A Delsarte–Yudin test of the axes through a cyclic code of length 12 and dimension 4 over GF(3) as a ground state of 1/(r² + 1)² on ℝP²³

N = 81 undirected axes in ℝ²⁴ act as classical particles. Two at an angle θ have the distance r = sin θ. The energy E sums 1/(r² + 1)² over all 3240 pairs, and E₀ is its minimum. The candidate is the axes through the sequences of length 12 over GF(3) that obey the linear recurrence with characteristic polynomial z⁴ + z³ + 2z² + z + 1, with each symbol replaced by a vertex of an equilateral triangle centred at 0 and the whole vector normalized.

Bounds are rounded outwards (lower ones down, upper ones up). Unlike other decimals, differences from a bound (also as percentages) use its printed value.

Words that differ in w places have the inner product 1 − (1/8)w. The code is linear, and listing it gives each word's partners as 12 at w = 6, 54 at w = 8, 8 at w = 9, 6 at w = 12. For axes these inner products are squared.

With t = cos²θ, a pair has f(t) = 1/(2 − t)². The zonal polynomials of ℝP²³ are P₁ = (24t − 1)/23, P₂ = (728t² − 156t + 3)/575, P₃ = (1792t³ − 840t² + 84t − 1)/1035, … Decimals are calculated from unrounded values, and then rounded.
t | partners n | f | P₁ | P₂ | P₃
0 | 54 | 1/4 | −1/23 | 3/575 | −1/1035
1/64 | 8 | 4096/16129 | −5/184 | 379/294400 | 13/117760
1/16 | 12 | 256/961 | 1/46 | −5/736 | 1/736
1/4 | 6 | 16/49 | 5/23 | 19/1150 | −1/230
So E/N = ½ Σ n f = 10.34374. The candidate's structure factors S_k = 1 + Σ n P_k are S₁ = 0, S₂ = 9639/7360, S₃ = 13821/14720, so it's a 1-design. Any configuration's S_k are sums of squares, and for h = Σ c_k P_k,
2E/N = 81c₀ − h(1) + Σ n (f − h) + Σ_(k≥1) c_k S_k.
A bound needs h ≤ f and c₁, c₂, … ≥ 0.

Interpolating f at its own 0, 1/64, 1/64, 1/16, 1/16, 1/4, 1/4 gives Newton coefficients 1/4, 4080/16129, 0.1914642, 0.1326453, 0.08592022, 0.0601422, 0.04067836, and h = 0.2614443 + 0.2859691 P₁ + 0.2102194 P₂ + 0.1249771 P₃ + 0.06263286 P₄ + 0.02452956 P₅ + 0.005449312 P₆. It proves E₀/N ≥ 10.1008, and misses the candidate by (c₂S₂ + c₃S₃ + c₄S₄ + c₅S₅ + c₆S₆)/2 ≈ 0.243.

With S₁ = 0 the 80 partners have the mean t = 19/640, so Jensen's inequality suggests a tangent nearby. At t = 1/30, f = 900/3481 and f′ = 54000/205379, so the tangent is h = 53550/205379 + (51750/205379) P₁. The slack f − h = (900/205379)(t − 1/30)²(179 − 60t)/(2 − t)² is nonnegative on [0, 1). Hence E₀/N ≥ (81c₀ − h(1))/2 = (81 × 53550/205379 − 105300/205379)/2, and
10.3035 ≤ E₀/N ≤ 10.3438.

These bounds differ by 0.0403, which is 35% of the 0.114 saved over random positions. Of the slack, 14.6% comes from t = 0, 0.6% from t = 1/64, 2.6% from t = 1/16 and 82.2% from t = 1/4. The candidate is not a ground state: numerical descent reaches a verified E/N ≤ 10.3048, which is below the candidate's E/N by 0.0389, or 97% of the gap. So 10.3035 ≤ E₀/N ≤ 10.3048.